Temple and Schur bounds for Cu₄Mn as a 5-site fragment of the triangular lattice

Site 1 is Mn²⁺ (s = 5/2); sites 2, 3, 4, 5 are Cu²⁺ (s = 1/2). H = Σ J Sᵢ·Sⱼ over 5 bonds (model values, cm⁻¹):
J = 40 on 1–3, 2–3, 3–4, 4–5
J = 35 on 1–4
Bound E(S), the lowest energy of total spin S, and find the ground state's spin.

Bounds are rounded outwards (lower ones down, upper ones up), and the squared elements w and the terms of Schur's sum are rounded up. Errors and differences come from the printed numbers.

With S(…) summing spins, H is H₀ = 35 S₁·S₄ + 40 S(1,2,4)·S₃ plus V = 40 S₄·S₅. If S(1,4), S(1,2,4) and S(1,2,3,4) have spins a, b and c, H₀ has Kambe's levels ε = 17.5 a(a+1) − 20 b(b+1) + 20 c(c+1) − 181.25. Also 40 S₄·S₅ ≥ −40×(1/2)×(1/2 + 1) = −30.

By Weyl, a sector's nth level is at least its nth ε − 30; ρ is this bound for n = 2. Its first Kambe state has ⟨H⟩ = η ≥ E, where each bond of V adds J × projection factors × the dot product of the groups it joins. V's squared elements w to other states follow from 6j symbols, and only nonzero ones are listed. Temple gives E ≥ η − Σw/(ρ − η) if η < ρ. The Schur complement gives E ≥ L if L < ρ and Σ w/(ε − 30 − L) ≤ η − L.

S = 5/2, 6 multiplets: (a, b, c) = (2, 5/2, 2) at ε = −131.25, (3, 7/2, 3) at −46.25, (2, 3/2, 2) at −31.25, (3, 5/2, 2) at −26.25, …
  η = −131.25 + 40×(−7/45) = −4949/36, between −137.473 and −137.472, and ρ = −76.25.
  To (3, 7/2, 3) at −46.25: w = 40²×25/108 < 370.4
  To (2, 3/2, 2) at −31.25: w = 40²×1/5400 < 0.2963
  To (3, 5/2, 2) at −26.25: w = 40²×7/1620 < 6.914
  To (2, 5/2, 3) at −11.25: w = 40²×7/1620 < 6.914
  To (3, 5/2, 3) at 93.75: w = 40²×1/1296 < 1.235
  Temple: E ≥ −137.473 − 385.7593/61.222 ≥ −143.78.
  Schur: L = −143.17 works, as 370.4/66.92 + 0.2963/81.92 + 6.914/86.92 + 6.914/101.92 + 1.235/206.92 ≤ 5.535 + 0.004 + 0.08 + 0.068 + 0.006 = 5.693 ≤ 5.697.

S = 3/2, 4 multiplets: (a, b, c) = (2, 5/2, 2) at ε = −131.25, (2, 3/2, 1) at −111.25, (2, 3/2, 2) at −31.25, (3, 5/2, 2) at −26.25.
  η = −131.25 + 40×(−7/45)×(−3/2) = −1463/12, between −121.917 and −121.916, and ρ = −141.25.
  To (2, 3/2, 1) at −111.25: w = 40²×1/160 = 10
  To (2, 3/2, 2) at −31.25: w = 40²×1/2400 < 0.6667
  To (3, 5/2, 2) at −26.25: w = 40²×7/720 < 15.56
  Temple fails, as η ≥ ρ.
  Schur: L = −141.76 works, as 10/0.51 + 0.6667/80.51 + 15.56/85.51 ≤ 19.608 + 0.009 + 0.182 = 19.799 ≤ 19.843.

S = 1/2, 1 multiplet: (a, b, c) = (2, 3/2, 1) at ε = −111.25.
  η = −111.25 + 40×(−1/4)×(−1) = −101.25, which is E.

Diagonalization certifies −142.1166 ≤ E(5/2) ≤ −142.1165. Errors from that upper end, relative to η − E ≈ −137.472 + 142.1165 = 4.6445, with Schur and Ritz keeping the lowest Kambe states exactly:
  Weyl: ≥ −161.25 (412%)
  Temple: ≥ −143.78 (36%)
  1 state: ≥ −143.17 (23%), ≤ −137.472 (100%)
  2 states: ≥ −142.189 (1.6%), ≤ −141.94 (3.8%)
  3 states: ≥ −142.187 (1.5%), ≤ −141.94 (3.8%)
  5 states: ≥ −142.1170 (0.011%), ≤ −142.1111 (0.12%)

For other spins Weyl gives E(7/2) ≥ −76.25 from (3, 7/2, 3), E(9/2) ≥ 83.75 from (3, 7/2, 4). So S = 5/2 is lowest, by between −141.76 + 142.1165 = 0.3565 and −121.916 + 142.1166 = 20.2006 cm⁻¹.